He⁺ in a spherical cavity with a harmonic potential: local-energy bounds

In atomic units, H = −½∇² − 2/r + 0.00125r² acts in the 3D continuum region r < 10, with ψ = 0 at r = 10. Bound E, the lowest level with ℓ = 3, from both sides. Levels are counted within that sector.

Bounds, including intermediate ones, are rounded outwards (lower ones down, upper ones up). Gaps and shortfalls come from the printed numbers.

The term 0.00125r² is at least 0. Removing the wall at r = 10 lowers every level, to the Coulomb level n = 3 + 1 = 4, so E ≥ −2²/(2·4²) = −0.1250. A share 0.72 of the kinetic energy holds −2/r above its level n = 4, −0.125/0.72. The other 0.28 sees the empty cavity, whose lowest level exceeds 0.2441, so E ≥ 0.28·0.2441 − 0.125/0.72 ≥ −0.1053. The tangent 2/r ≤ 5/r² + 1/5 turns the empty cavity's Bessel order 7/2 into 3/2. That function's first positive zero exceeds 4.493, so E ≥ 4.493²/200 − 1/5 ≥ −0.09907.

Put r = 10x and write the radial function as r³ f(x). On 0 < x < 1,
  Hf = [−x f″ − 8f′ − (40 − 25x³)f]/(200x).
The boundary condition is f(1) = 0. If f > 0 inside, E lies between the extremes of the local energy e = Hf/f (Barta). For e to stay finite, f needs f′(0) = −5f(0) (the cusp) and f″(1) = −8f′(1).

For f = a₀ + a₁x + a₂x² + a₃x³ that means 5a₀ + a₁ = 0, a₀ + a₁ + a₂ + a₃ = 0 and 4a₁ + 9a₂ + 15a₃ = 0, so f = 3 − 15x + 20x² − 8x³ = (1 − x)(3 − 12x + 8x²). It has a zero between 0 and 1/2, since f(1/2) = −1/2, and gives no bound.

Degree 6 allows:
  f = (1 − x)(78 − 312x + 551x² − 525x³ + 264x⁴ − 55x⁵) = 78 − 390x + 863x² − 1076x³ + 789x⁴ − 319x⁵ + 55x⁶,
  f′ = −390 + 1726x − 3228x² + 3156x³ − 1595x⁴ + 330x⁵,
  f″ = 1726 − 6456x + 9468x² − 6380x³ + 1650x⁴,
  200x·Hf = 66x − 2240x² + 10274x³ − 22170x⁴ + 30045x⁵ − 29100x⁶ + 19725x⁷ − 7975x⁸ + 1375x⁹,
  e = (66 − 2174x + 8100x² − 14070x³ + 15975x⁴ − 13125x⁵ + 6600x⁶ − 1375x⁷)/(15600 − 62400x + 110200x² − 105000x³ + 52800x⁴ − 11000x⁵).
Expand both polynomials in x^j(1 − x)^(7 − j):
j | numerator | denominator | ratio
0 | 66 | 15600 | 0.0042
1 | −1712 | 46800 | −0.0366
2 | −3558 | 63400 | −0.0561
3 | −3870 | 56000 | −0.0691
4 | −475 | 32800 | −0.0145
5 | 156 | 11000 | 0.0142
6 | −87 | 2200 | −0.0395
7 | −3 | 200 | −0.0150
The denominators are positive, so f has no other zero and e is a weighted mean of the ratios. Rows 3 and 5, rounded outwards, prove −0.0692 ≤ E ≤ 0.0142. Subdivision sharpens that to −0.0417 ≤ E ≤ 0.0043, with e least near x = 0.49.

Degree 7 allows:
  f = (1 − x)(83 − 332x + 611x² − 664x³ + 447x⁴ − 174x⁵ + 30x⁶) = 83 − 415x + 943x² − 1275x³ + 1111x⁴ − 621x⁵ + 204x⁶ − 30x⁷,
  f′ = −415 + 1886x − 3825x² + 4444x³ − 3105x⁴ + 1224x⁵ − 210x⁶,
  f″ = 1886 − 7650x + 13332x² − 12420x³ + 6120x⁴ − 1260x⁵,
  200x·Hf = −374x + 530x² + 4191x³ − 17555x⁴ + 32503x⁵ − 37095x⁶ + 28975x⁷ − 15525x⁸ + 5100x⁹ − 750x¹⁰,
  e = (−374 + 156x + 4347x² − 13208x³ + 19295x⁴ − 17800x⁵ + 11175x⁶ − 4350x⁷ + 750x⁸)/(16600 − 66400x + 122200x² − 132800x³ + 89400x⁴ − 34800x⁵ + 6000x⁶).
Expand both polynomials in x^j(1 − x)^(8 − j):
j | numerator | denominator | ratio
0 | −374 | 16600 | −0.0225
1 | −2836 | 66400 | −0.0427
2 | −5033 | 122200 | −0.0412
3 | −4794 | 135600 | −0.0354
4 | −2260 | 96400 | −0.0234
5 | −1244 | 44400 | −0.0280
6 | −526 | 13400 | −0.0393
7 | −78 | 2400 | −0.0325
8 | −9 | 200 | −0.0450
Rows 8 and 0 prove −0.0450 ≤ E ≤ −0.0225.

The next level in the sector is Δ ≈ 0.236 higher. Polynomials fitted to flatten e about a numerical solution's energy, checked exactly, give:
degree | lower | upper | gap/Δ | seconds
5 | −0.12 | 0.08 | 0.85 | 0.007
7 | −0.0372 | −0.0298 | 0.031 | 0.01
9 | −0.03379 | −0.03352 | 0.0011 | 0.01
11 | −0.0336604 | −0.0336554 | 2.1e-5 | 0.02
14 | −0.033657940 | −0.033657922 | 7.6e-8 | 0.03

At E ≈ −0.03366 the eigenfunction's series begins 1 − 5x + 11.5x² − 16.4x³ + 17.3x⁴ − 15.4x⁵, and f/83 begins 1 − 5x + 11.4x² − 15.4x³ + 13.4x⁴ − 7.48x⁵. The printed f of degree 7 has ⟨r⟩ ≈ 5.798, against 5.785 for the eigenfunction (both uncertified). Its bounds are 0.095 Δ apart, while its mean energy is only 3.2e-5 Δ above E (from unrounded values). The comparison bounds fall short of the best upper bound by 0.39 Δ (free atom), 0.30 Δ (shared kinetic energy) and 0.28 Δ (inverse-square tangent).

The sector's lowest level of H + gr² is concave in g, with slope ⟨r²⟩. Local-energy bounds put it above −0.030116 at g = 0.0001, above −0.037225 at g = −0.0001 and below −0.033657 at g = 0. The two chords give 35.41 ≤ ⟨r²⟩ ≤ 35.68.